A sum of squares for the transverse-field Ising model on an infinite chain of period two

Each site has a spin ½ with Pauli matrices X, Y, Z, and a string is a product of these. H is the sum of h over all shifts of the site numbers by multiples of 2. Enclose the ground-state energy per cell, e₀, for
  (a) h = −Z₁Z₂ − Z₂Z₃ − X₁ − X₂
  (b) h = Z₁Z₂ + 2Z₂Z₃ − 3X₁ − 5X₂

Bounds are rounded outwards (lower ones down, upper ones up). Unless stated otherwise, percentages come from the rounded numbers as printed.

(a) Giving each term its own lowest eigenvalue, e₀ ≥ −4. The aim is to write the energy as a constant plus squares A†A, whose means cannot be negative. H is unchanged by shifts. Average the ground state over them, and write ≃ between operators that then have equal means. In A†A, two strings with real coefficients leave a cross term only if they commute, and a relative factor i reverses that. Take
  A₁ = 10 − 3Z₁Z₂ − 7Z₂Z₃ − 6X₂ + 3iZ₂Y₃
    A₁†A₁ = 203 − 60Z₁Z₂ − 140Z₂Z₃ − 120X₂ + 42Z₁Z₃ − 42X₃ − 36Y₂Y₃ ≃ 203 − 60Z₁Z₂ − 140Z₂Z₃ − 120X₂ + 42Z₁Z₃ − 42X₁ − 36Y₂Y₃
  A₂ = 8 − Z₃Z₄ + 2Z₄Z₅ − 10X₃ − 3iY₂Z₃ − 4iY₃Z₄ − 5Z₃Z₅
    A₂†A₂ = 219 − 116Z₃Z₄ + 42Z₄Z₅ − 152X₃ − 84Z₃Z₅ + 60Y₂Y₃ ≃ 219 − 116Z₁Z₂ + 42Z₂Z₃ − 152X₁ − 84Z₁Z₃ + 60Y₂Y₃
Let W = 2A₁†A₁ + A₂†A₂, and compare it with the energy term by term:
operator | coefficient in W | in 240h
Z₁Z₂ | 2·(−60) − 116 = −236 | −240
Z₂Z₃ | 2·(−140) + 42 = −238 | −240
X₁ | 2·(−42) − 152 = −236 | −240
X₂ | 2·(−120) = −240 | −240
Z₁Z₃ | 2·42 − 84 = 0 | 0
Y₂Y₃ | 2·(−36) + 60 = −12 | 0
1 | 2·203 + 219 = 625 | 0
So 240h ≃ W − 625 − 4Z₁Z₂ − 2Z₂Z₃ − 4X₁ + 12Y₂Y₃. As ⟨W⟩ ≥ 0 and no string's mean exceeds 1 in size, e₀ ≥ (−625 − 4 − 2 − 4 − 12)/240 = −647/240 ≥ −2.6959.

For an upper bound, take the state (unnormalized, with Z = 1 on ↑), repeated every two sites:
  7|↑↑⟩ + 2|↑↓⟩ + 2|↓↑⟩ + |↓↓⟩ on sites 2 and 3, with ⟨X₂⟩ = ⟨X₃⟩ = 16/29, ⟨Z₂⟩ = ⟨Z₃⟩ = 24/29, ⟨Z₂Z₃⟩ = 21/29
A term's mean is the product of its parts' means in the blocks. This gives ⟨h⟩ = −(24/29)·(24/29) − 21/29 − 16/29 − 16/29 = −2113/841 ≤ −2.5124.

Hence −2.6959 ≤ e₀ ≤ −2.5124, a gap of 7.3% of the trial energy's depth below the spectrum's mean (at 0). A ring of 12 sites gives −2.554 (uncertified). Of the unrounded lower bound's slack in that ring, in shares rounded to add up, the squares in turn hold 16%, 46%, and the leftover terms 38%.

(b) Term by term, e₀ ≥ −11. Average as before. Take
  A₁ = 6 − 6X₃ + 2iY₂Z₃ − Z₃Z₅
    A₁†A₁ = 77 − 72X₃ − 12Z₃Z₅ − 24Y₂Y₃ ≃ 77 − 72X₁ − 12Z₁Z₃ − 24Y₂Y₃
  A₂ = Z₁ + 5Z₂ + 2Z₃ − 4iY₂ − iY₃
    A₂†A₂ = 47 + 10Z₁Z₂ + 4Z₁Z₃ + 20Z₂Z₃ − 40X₂ − 4X₃ + 8Y₂Y₃ ≃ 47 + 10Z₁Z₂ + 4Z₁Z₃ + 20Z₂Z₃ − 40X₂ − 4X₁ + 8Y₂Y₃
Let W = A₁†A₁ + 3A₂†A₂:
operator | in W | in 30h
Z₁Z₂ | 3·10 = 30 | 30
Z₂Z₃ | 3·20 = 60 | 60
X₁ | −72 + 3·(−4) = −84 | −90
X₂ | 3·(−40) = −120 | −150
Z₁Z₃ | −12 + 3·4 = 0 | 0
Y₂Y₃ | −24 + 3·8 = 0 | 0
1 | 77 + 3·47 = 218 | 0
So 30h ≃ W − 218 − 6X₁ − 30X₂. Thus e₀ ≥ (−218 − 6 − 30)/30 = −127/15 ≥ −8.4667.

For an upper bound, take the state, repeated every two sites:
  3|↑↑⟩ + 4|↑↓⟩ + 4|↓↑⟩ + 3|↓↓⟩ on sites 2 and 3, with ⟨X₂⟩ = ⟨X₃⟩ = 24/25, ⟨Z₂⟩ = ⟨Z₃⟩ = 0, ⟨Z₂Z₃⟩ = −7/25
This gives ⟨h⟩ = 2·(−7/25) − 3·(24/25) − 5·(24/25) = −8.24.

Hence −8.4667 ≤ e₀ ≤ −8.24, a gap of 2.8% of the trial energy's depth below the spectrum's mean (at 0). A ring of 12 sites gives −8.313. The squares hold 32%, 38%, and the leftover terms 30%.